A particle in an octomino

· · A ·
· B C ·
D E F G
H · · ·

A to H are unit squares. Bound the lowest eigenvalue λ of the continuum −∇² in the lettered region, with ψ = 0 on its walls. Where is the coarse lower bound's slack?

Bounds are rounded outwards (lower ones down, upper ones up). Gaps come from the printed bounds.

Enlarging the region lowers λ, so the enclosing 4×4 box gives λ ≥ π²(1/16 + 1/16) ≥ 1.233. Rounding it into a disc of the same area 8 also lowers it (Faber–Krahn), so λ ≥ 2.4048²π/8 ≥ 2.271. Along a wall-to-wall chord of length ℓ, the kinetic energy is at least π²/ℓ² per unit probability. Summed over the axis-parallel chords through a point, 1/ℓ² is 1/16 + 1/9 = 25/144 in F; 1/16 + 1/4 = 5/16 in D and E; 1/9 + 1/4 = 13/36 in C; 1/4 + 1/4 = 1/2 in B; 1/16 + 1 = 17/16 in G; 1/9 + 1 = 10/9 in A; and no less in H. So λ ≥ 25π²/144 ≥ 1.713.

The inscribed 2×2 rectangle BCEF gives λ ≤ π²/2 ≤ 4.935. A better trial state mixes the normalized ground states of three rectangles, each extended by zero: u₁ on BCEF (2×2, level 4.935), u₂ on DEFG (4×1, level 10.49) and u₃ on ACF (1×3, level 10.97). Where they overlap, (∫uᵢuⱼ, ∫∇uᵢ·∇uⱼ) is (0.509, 1.58) for u₁u₂; (0.486, 1.74) for u₁u₃; (0.207, 0.356) for u₂u₃. These are rounded to the safe side, and ψ = 10u₁ + 2u₂ + u₃ has ∫ψ² ≥ 135.908 and ∫|∇ψ|² ≤ 645.854, so λ ≤ 4.753.

Hersch's method gives each shared edge its own number p, and adds p∫ψ² over that edge to the energy on one side and −p∫ψ² on the other, which changes nothing in total. Each square then separates into intervals with these Robin coefficients at their ends (∞ at walls), and λ is at least the lowest square's level. The table gives each interval's two coefficients and its ground state, with rounded constants and coordinates measured within the square, and adds up the exact levels, each rounded down.

square | x ends: ground state | y ends: ground state | level ≥
A | (∞, ∞): sin(πx) | (−2.4, ∞): sinh(2.36(1−y)) | 9.86 − 5.56 = 4.30
B | (∞, −0.3): sin(1.35x) | (−0.2, ∞): sin(1.43(1−y)) | 1.82 + 2.05 = 3.87
C | (0.3, ∞): sin(1.74(1−x)) | (−0.2, 2.4): sin(0.982(1−y) + 0.39) | 3.03 + 0.96 = 3.99
D | (∞, −1.5): sinh(1.29x) | (2.4, ∞): sin(2.36(1−y)) | −1.66 + 5.58 = 3.92
E | (1.5, 0.1): cos(1.05x − 0.96) | (∞, 0.2): sin(1.69y) | 1.10 + 2.85 = 3.95
F | (−0.1, 2.4): sin(1.06(1−x) + 0.42) | (∞, 0.2): sin(1.69y) | 1.12 + 2.85 = 3.97
G | (−2.4, ∞): sinh(2.36(1−x)) | (∞, ∞): sin(πy) | −5.56 + 9.86 = 4.30
H | (∞, ∞): sin(πx) | (∞, −2.4): sinh(2.36y) | 9.86 − 5.56 = 4.30

Hence λ ≥ 3.87, set by B. Subdividing tightens this. Each row below uses the optimal p on its grid for the lower bound, and Rayleigh–Ritz with piecewise biquadratic functions for the upper one. Graded parts grow as 1:3:5:… from both ends.

parts per side | numbers p | functions | lower | upper | gap/upper | time
1 | 8 | 17 | 3.96 | 4.41 | 10% | 7 ms
2 equal | 48 | 97 | 4.11 | 4.34 | 5.3% | 10 ms
4 equal | 224 | 449 | 4.21 | 4.32 | 2.5% | 30 ms
8 equal | 960 | 1921 | 4.264 | 4.311 | 1.1% | 80 ms
8 graded | 960 | 1921 | 4.284 | 4.307 | 0.53% | 90 ms
16 graded | 3968 | 7937 | 4.2995 | 4.3060 | 0.15% | 0.5 s

The certificate's 3.87 closes 79% of the gap between Faber–Krahn's 2.271 and the upper bound 4.3060.

With undivided squares, the best p makes all 8 levels equal, and their Lagrange multipliers act as probabilities. On the best trial state the 8 inequalities have a total slack of 4.3060 − 3.96 ≈ 0.35. The shares, uncertified, are:

square | multiplier | trial probability | slack
C | 25.5% | 25.9% | 22.1%
F | 22.0% | 25.1% | 20.7%
E | 25.6% | 24.9% | 34.8%
B | 21.2% | 21.6% | 6.8%
D | 3.0% | 1.1% | 9.5%
A | 1.2% | 0.7% | 2.7%
G | 1.1% | 0.7% | 2.9%
H | 0.4% | <0.1% | 0.5%